Testing a trial state with one node for a quadratic-plus-quartic potential in three dimensions

(a) A particle in three dimensions has H = −∇² + V with V = r⁴/4 + 4r² (ħ²/2m = 1). E₀ < E₁ < … are its levels with angular momentum ℓ = 1. Writing ψ = rYf(r), with Y a spherical harmonic, makes f a radial function in 5 dimensions, with ∇²f = f″ + 4f′/r and weight r⁴. The state f = (r² − 3/2)φ with φ = e^(−r²) has as many nodes as the eigenfunction of E₁, and mean energy C. Prove or refute the claim E₁ ≤ C.
(b) As in (a), with V = 4r⁴ + 4r², f = (r² − 1)φ and φ = √r·e^(−2r²).

Bounds are rounded outwards (lower ones down, upper ones up), and C is rounded towards E₁. Gaps and percentages come from the rounded numbers as printed.

(a) The variational principle covers the trial state only if it is orthogonal to the exact lowest state. Here f′/φ = 5r − 2r³. Averaging over the normalized φ², ⟨rⁿ⁺²⟩/⟨rⁿ⟩ = (n + 5)/4, so ⟨r²⟩ = 5/4, ⟨r⁴⟩ = 35/16, ⟨r⁶⟩ = 315/64 and ⟨r⁸⟩ = 3465/256. Then
  norm = ⟨r⁴ − 3r² + 9/4⟩ = 35/16 − 15/4 + 9/4 = 11/16
  kinetic = ⟨4r⁶ − 20r⁴ + 25r²⟩ = 315/16 − 175/4 + 125/4 = 115/16
  potential = ⟨r⁸/4 + 13r⁶/4 − 183r⁴/16 + 9r²⟩ = 3465/1024 + 4095/256 − 6405/256 + 45/4 = 5745/1024
so C = (115/16 + 5745/1024)/(11/16) = 13105/704 < 18.616.

The harmonic potential V₀ = 81r²/16 has levels eₙ = (9/4)(4n + 5). Since
  V − V₀ + 7/6 = r⁴/4 − 17r²/16 + 7/6 = (1/4)(r² − 17/8)² + 29/768 ≥ 0
min–max gives E₁ ≥ 81/4 − 7/6 = 229/12. That exceeds C, so the claim is false.

A second Ritz value is always an upper bound. Take φ = e^(−7r²/6) and the orthogonal χ = (r² − 15/14)φ. Matrix elements are taken as (g, Hh) = ∫(g′h′ + Vgh). Averaging over the normalized φ², ⟨rⁿ⁺²⟩/⟨rⁿ⟩ = 3(n + 5)/14, so ⟨r²⟩ = 15/14, ⟨r⁴⟩ = 45/28, ⟨r⁶⟩ = 1215/392 and ⟨r⁸⟩ = 40095/5488. Then
  (φ, Hφ) = ⟨r⁴/4 + 85r²/9⟩ = 45/112 + 425/42 = 505/48
  (φ, Hχ) = ⟨r⁶/4 + 4625r⁴/504 − 207r²/14⟩ = 1215/1568 + 23125/1568 − 3105/196 = −125/392
  (χ, Hχ) = ⟨r⁸/4 + 2245r⁶/252 − 22959r⁴/784 + 4869r²/196⟩ = 40095/21952 + 303075/10976 − 1033155/21952 + 73035/2744 = 98685/10976
  ‖χ‖² = ⟨r⁴ − 15r²/7 + 225/196⟩ = 45/28 − 225/98 + 225/196 = 45/98
The Ritz values solve (E − 505/48)(E − 2193/112) = 3125/14112, so E₀ ≤ 5057/336 − √((761/168)² + 3125/14112) < 10.497 and E₁ ≤ 5057/336 + √((761/168)² + 3125/14112) < 19.605.

So 19.083 ≤ E₁ ≤ 19.605, a gap of 5.7% of the spacing E₁ − E₀ (9.09). Numerically (uncertified) E₁ ≈ 19.5842. On the same scale the lower bound misses it by 5.5%, and the upper by 0.23%.

(b) Here f′/φ = −4r³ + 13r/2 − 1/(2r). Averaging over the normalized φ², ⟨rⁿ⁺²⟩/⟨rⁿ⟩ = (n + 6)/8, so ⟨1/r²⟩ = 2, ⟨r²⟩ = 3/4, ⟨r⁴⟩ = 3/4, ⟨r⁶⟩ = 15/16 and ⟨r⁸⟩ = 45/32. Then
  norm = ⟨r⁴ − 2r² + 1⟩ = 3/4 − 3/2 + 1 = 1/4
  kinetic = ⟨16r⁶ − 52r⁴ + 185r²/4 − 13/2 + 1/(4r²)⟩ = 15 − 39 + 555/16 − 13/2 + 1/2 = 75/16
  potential = ⟨4r⁸ − 4r⁶ − 4r⁴ + 4r²⟩ = 45/8 − 15/4 − 3 + 3 = 15/8
so C = (75/16 + 15/8)/(1/4) = 105/4 = 26.25.

The harmonic potential V₀ = 49r²/4 has levels eₙ = (7/2)(4n + 5). Since
  V − V₀ + 13/3 = 4r⁴ − 33r²/4 + 13/3 = 4(r² − 33/32)² + 61/768 ≥ 0
min–max gives E₁ ≥ 63/2 − 13/3 = 163/6. That exceeds C, so the claim is false.

Take φ = e^(−2r²) and the orthogonal χ = (r² − 5/8)φ. Averaging over the normalized φ², ⟨rⁿ⁺²⟩/⟨rⁿ⟩ = (n + 5)/8, so ⟨r²⟩ = 5/8, ⟨r⁴⟩ = 35/64, ⟨r⁶⟩ = 315/512 and ⟨r⁸⟩ = 3465/4096. Then
  (φ, Hφ) = ⟨4r⁴ + 20r²⟩ = 35/16 + 25/2 = 235/16
  (φ, Hχ) = ⟨4r⁶ + 35r⁴/2 − 41r²/2⟩ = 315/128 + 1225/128 − 205/16 = −25/32
  (χ, Hχ) = ⟨4r⁸ + 15r⁶ − 631r⁴/16 + 349r²/16⟩ = 3465/1024 + 4725/512 − 22085/1024 + 1745/128 = 2395/512
  ‖χ‖² = ⟨r⁴ − 5r²/4 + 25/64⟩ = 35/64 − 25/32 + 25/64 = 5/32
The Ritz values solve (E − 235/16)(E − 479/16) = 125/32, so E₀ ≤ 357/16 − √((61/8)² + 125/32) = 357/16 − 19√11/8 < 14.44 and E₁ ≤ 357/16 + √((61/8)² + 125/32) = 357/16 + 19√11/8 < 30.19.

So 27.16 ≤ E₁ ≤ 30.19, a gap of 19% of the spacing E₁ − E₀ (15.6). Numerically (uncertified) E₁ ≈ 29.988. On the same scale the lower bound misses it by 18%, and the upper by 1.3%.